The transverse-field Ising model on a polyhedron of 14 triangles and 1 quadrilateral, at Γ = 1

With Pauli matrices on 10 sites, H = C − Γ Σ Xᵢ and C = Σ J ZᵢZⱼ over 23 bonds:
J = 2 on 5–6, 5–8, 6–7, 7–8, 7–10
J = 1 on 1–2, 1–4, 1–5, 2–3, 2–5, 2–8, 3–4, 4–5, 4–6
J = −1 on 2–9, 3–9, 4–9, 5–7, 6–9, 6–10, 8–9, 8–10, 9–10
Bound the lowest energy E₀.

Bounds are rounded outwards (lower ones down, upper ones up), and the values g(b) are rounded down before they are summed. Errors come from the printed bounds.

C is least, −20, in 4 configurations, such as {2,4,5,7} down, which frustrates 2–5, 2–9, 4–5, 4–9. So −20 − 10×1 = −30 ≤ E₀ ≤ −20. Give each site half of its bonds' energy, of size at most ½Σ|J|. Xᵢ anticommutes with that, so E₀ ≥ −2×√(1² + 1.5²) − 3×√(1² + 2.5²) − √(1² + 3²) − 3×√(1² + 3.5²) − √(1² + 4²) ≥ −29.889. That ignores frustration. Sharing out only 0.35C, and bounding the rest by C's minimum, E₀ ≥ −0.65×20 − 2×√(1² + 0.525²) − 3×√(1² + 0.875²) − √(1² + 1.05²) − 3×√(1² + 1.225²) − √(1² + 1.4²) ≥ −27.160.

No off-diagonal element is positive, so E₀ ≥ min Hψ/ψ over configurations, for any ψ > 0 (Barta). Take ψ = r^(C/2) with r = 0.736. If flipping site i raises C by 2bᵢ, then Hψ/ψ = Σ g(bᵢ) with g(b) = −b/2 − 0.736ᵇ, which is at least −4.087 at b = 8, −3.617 at 7, −3.159 at 6, −2.716 at 5, −2.294 at 4, −1.899 at 3, −1.542 at 2, −1.236 at 1, −1 at 0, −0.859 at −1, −0.847 at −2, −1.009 at −3, −1.408 at −4, −2.131 at −5, −3.292 at −6, −5.048 at −7, −7.614 at −8. The worst configuration at 9 of the 22 values of C:
C | configurations | down spins of the worst | Hψ/ψ
−20 | 4 | {2,4,5,7} | 3g(7) + g(5) + g(4) + 2g(3) + g(2) + 2g(1) ≥ −23.673
−18 | 8 | {3,5,7} | g(8) + g(7) + 3g(5) + g(4) + 3g(1) + g(−1) ≥ −22.713
−16 | 12 | {5,7} | g(8) + g(7) + g(6) + 3g(5) + 4g(−1) ≥ −22.447
−6 | 82 | {2,4,5,6,7} | g(7) + 4g(3) + g(1) + 2g(0) + g(−1) + g(−7) ≥ −20.356
2 | 136 | {2,7,9} | 2g(5) + g(3) + g(1) + 3g(−1) + g(−4) + g(−5) + g(−6) ≥ −17.975
8 | 46 | {2,4…8} | 2g(3) + g(1) + 3g(−1) + g(−2) + g(−4) + 2g(−7) ≥ −19.962
12 | 20 | {7,9} | g(5) + g(3) + 2g(−1) + 2g(−3) + 2g(−5) + g(−6) + g(−8) ≥ −23.519
20 | 2 | {1…8} | g(1) + g(−1) + 2g(−3) + g(−4) + 2g(−5) + g(−6) + 2g(−7) ≥ −23.171
22 | 2 | {9} | g(−1) + 2g(−3) + 5g(−5) + 2g(−6) ≥ −20.116
The other 13 values of C give at least −22.563, so Barta's bound is E₀ ≥ −23.673.

The eigenvector certifies −22.14210 ≤ E₀ ≤ −22.14209. It has mean X ≈ 0.41, and weight ≈ 0.49 on the 4 minima of C. Optimized Barta and Rayleigh bounds, with sizes counted after symmetry, and errors from that upper end relative to the 2.14209 that it gains below −20:
  log ψ ∝ C (1 parameter): −23.664 (71%) and −21.930 (9.9%)
  a weight per bond (14 parameters): −22.799 (31%) and −22.016 (5.9%)
  + ZᵢZⱼ at distance 2 (29 parameters): −22.313 (8.0%) and −22.105 (1.7%)
  + all ZᵢZⱼ (31 parameters): −22.295 (7.1%) and −22.106 (1.7%)
  + any function of each bᵢ (57 parameters, 0.5 s): −22.183 (1.9%) and −22.1391 (0.14%)
Minimizing ⟨H⟩ subject only to ⟨O†O⟩ ≥ 0 needs no enumeration. It gives −22.731 (27%; 101 moments) with O spanned by 1 and single Paulis, −22.632 (23%; 281 moments) with bond ZZ too and −22.1469 (0.22%; 2114 moments, 3 s) with all bond strings.

The two simple lower bounds at other fields, each retuned, with wC shared out among the sites and the rest bounded by C's minimum:
Γ | w | anticommutation ≥ | r | Barta ≥ | E₀ ≤
0.25 | 0.1 | −21.80 | 0.595 | −20.57 | −20.12
3 | 1 | −41.50 | 0.8627 | −37.56 | −34.52
10 | 1 | −104.15 | 0.9518 | −102.73 | −101.00